An acceptor in a spherical valence band without spin–orbit coupling under uniaxial strain

The Luttinger parameters are γ₁ = 1 and γ₂ = γ₃ = 0.1. With spin-1 matrices J, in effective atomic units, H = 0.7p² − 0.3(p·J)² − 0.05J_z² − 1/r. Enclose E, the lowest level with F_z = L_z + J_z = 1 and even parity, in the 3D continuum.

Bounds are rounded outwards (lower ones down, upper ones up), and each ε up to which W ≥ 0 is proved is rounded down. Gaps and percentages come from the printed numbers.

The bands' inverse masses are 0.8 and 1.4. At p = 0 the states J_z = 1, 0, −1 have energies −0.05, 0 and −0.05, so the lowest edge is E₀ = −0.05. The kinetic energy is ½p·Gp for a 9×9 matrix G, whose symmetric choice has eigenvalues 0.5 (×3), 1.1 (×5) and 2. The momenta commute, so 0.3iε_abc J_c can be added to G_ab for free, which makes them 0.8 (×8) and 2.6.

The kinetic energy is at least 0.4p², and the sector's lowest Coulomb level has n = 1, so E ≥ −1/(2·0.8·1²) − 0.05 ≥ −0.6750. From above, the trial function e^(−λr) with nℓ, m, spin = 1s, 0, 1 has ⟨H⟩ = 0.5λ² − λ − 0.05, and λ = 1 gives E ≤ −0.55.

To prove E ≥ ε, show that H − ε has no negative eigenvalue. For a share t of the kinetic energy, write H − ε = [t(p² + λ²)/2 − 1/r] + W. The bracket is diagonal in the Sturmians, which are Coulomb functions with the common exponent λ and ⟨1/r⟩ = 1. Its entries are tλn − 1, with n = radial nodes + ℓ + 1, so only the first few are negative. W is a sum of squares ‖Xψ‖². Projecting each Xψ on a few Sturmians can only lower it, and leaves a finite matrix (Bazley–Fox).

Take t = 0.79, λ = 1.2 and ε = −0.6189, so that W = ½p·(G − 0.79)p + diag(0.0001, 0.0501, 0.0001). Drop the last term, which is positive. Let c₁ to c₁₀ be ψ's coefficients on (nℓ, m, spin) = (1s, 0, 1), (2s, 0, 1), (3s, 0, 1), (3d, 2, −1), (3d, 1, 0), (3d, 0, 1), (4s, 0, 1), (4d, 2, −1), (4d, 1, 0), (4d, 0, 1). The bracket is nonnegative on all others, and on these it gives
  −0.052c₁² + 0.896c₂² + 1.844c₃² + 1.844c₄² + 1.844c₅² + 1.844c₆² + 2.792c₇² + 2.792c₈² + 2.792c₉² + 2.792c₁₀².
Projected on n ≤ 3, the term in p·(G − t)p adds
  0.1134(c₁ + (√2/3)c₂ − (√3/3)c₃ + (40/21)c₄ − (20√2/21)c₅ + (20√6/63)c₆ − (1/3)c₇ + (20√6/63)c₈ − (20√3/63)c₉ + (20/63)c₁₀)²
  + 0.1260(c₂ − (√2/2)c₇ + (20√3/21)c₈ − (10√6/21)c₉ + (10√2/21)c₁₀)²
  + 0.02777(c₄ − (10√2/27)c₅ + (10√6/81)c₆ + (√6/6)c₈ − (10√3/81)c₉ + (10/81)c₁₀)²
  + 0.009867(c₅ − (10√3/111)c₆ + (√6/6)c₉ − (5√2/111)c₁₀)²
  + 0.007849(c₆ + (√6/6)c₁₀)²
  + 0.02314(c₈ − (10√2/27)c₉ + (10√6/81)c₁₀)²
  + 0.008222(c₉ − (10√3/111)c₁₀)²
  + 0.006541(c₁₀)².
The sum has the diagonal 0.0614, 1.05, 1.88, 2.28, 2.07, 1.92, 2.87, 3.23, 3.02, 2.87. Eliminating c₁₀ down to c₁ gives the pivots 2.87, 3.01, 3.19, 2.85, 1.92, 2.05, 2.21, 1.87, 1.01, 0.027. With no negative pivots, E ≥ −0.6189.

Now every square is projected on n ≤ N + 1 and ℓ ≤ max ℓ + 1. The upper bound is Rayleigh–Ritz's on n ≤ N, with its own λ, and both are checked in interval arithmetic.
N | max ℓ | functions | λ | t | lower | upper | gap/binding | seconds, given λ
1 | 0 | 1 | 1.2 | 0.76 | −0.603 | −0.550 | 0.10 | 0.1
2 | 1 | 2 | 1.1 | 0.79 | −0.5908 | −0.550 | 0.077 | 0.1
3 | 2 | 6 | 1.1 | 0.79 | −0.5863 | −0.5799 | 0.012 | 0.2
5 | 4 | 17 | 1.1 | 0.79 | −0.5835 | −0.58144 | 0.0039 | 0.2
7 | 5 | 31 | 1.1 | 0.79 | −0.58262 | −0.581807 | 0.0015 | 0.2
10 | 6 | 64 | 1.1 | 0.79 | −0.58220 | −0.581856 | 6.5e-4 | 0.2
14 | 7 | 104 | 1.1 | 0.79 | −0.58202 | −0.581876 | 2.7e-4 | 0.2
20 | 8 | 200 | 1.1 | 0.79 | −0.581932 | −0.5818796 | 9.9e-5 | 0.4
28 | 10 | 358 | 1.1 | 0.79 | −0.581901 | −0.5818805 | 3.9e-5 | 0.8
40 | 13 | 634 | 1.1 | 0.79 | −0.5818880 | −0.5818806 | 1.4e-5 | 2
The binding energy obeys 0.5318806 ≤ E₀ − E ≤ 0.5318880, and relative gaps use its lower end. The earlier lower bounds fall short of the best upper one by 18% (heaviest mass) and 7.0% (the worked projection).

Keeping only the lowest angular momenta, at N = 20 and the same λ, with t searched afresh:
max ℓ | its weight in ψ at N = 40 (uncertified) | lower | upper
0 | 0.9756 | −0.5837 | −0.549
2 | 0.0243 | −0.581932 | −0.5818792
4 | 3.5e-7 | −0.581932 | −0.5818796
6 | 4.9e-12 | −0.581932 | −0.5818796

At N = 20 and λ = 1.1, a small t leaves more Sturmians with tλn < 1, and a large t makes W ≥ 0 fail sooner:
t | 1/(tλ) | W ≥ 0 is proved up to ε = | lower
0.08 | 11.4 | −0.0984 | −0.595
0.2 | 4.55 | −0.1710 | −0.5833
0.4 | 2.27 | −0.2920 | −0.58232
0.79 | 1.15 | −0.5280 | −0.581932

The best Ritz function's moments (uncertified), with the first trial's in brackets, are ⟨1/r⟩ ≈ 1.06 (1.00), ⟨r⟩ ≈ 1.42 (1.50), ⟨p²⟩ ≈ 1.19 (1.00), ⟨J_z⟩ ≈ 0.963 (1.00) and ⟨J_z²⟩ ≈ 0.993 (1.00).

Other levels, bounded the same way:
sector | level | lower | upper | level − E ≥ | ≤
F_z = 0, even | 1 | −0.53306 | −0.53303 | 0.04882 | 0.04886
F_z = 1, odd | 1 | −0.19585 | −0.19583 | 0.38603 | 0.38606
F_z = 0, odd | 1 | −0.20626 | −0.20624 | 0.37562 | 0.37565

Varying the coefficient of J_z²:
coefficient of J_z² | E₀ | binding at least | at most
0 | 0 | 0.53223 | 0.53226
−0.025 | −0.025 | 0.53205 | 0.53208
−0.05 | −0.05 | 0.53188 | 0.53189
−0.1 | −0.1 | 0.53156 | 0.53159
−0.2 | −0.2 | 0.53101 | 0.53104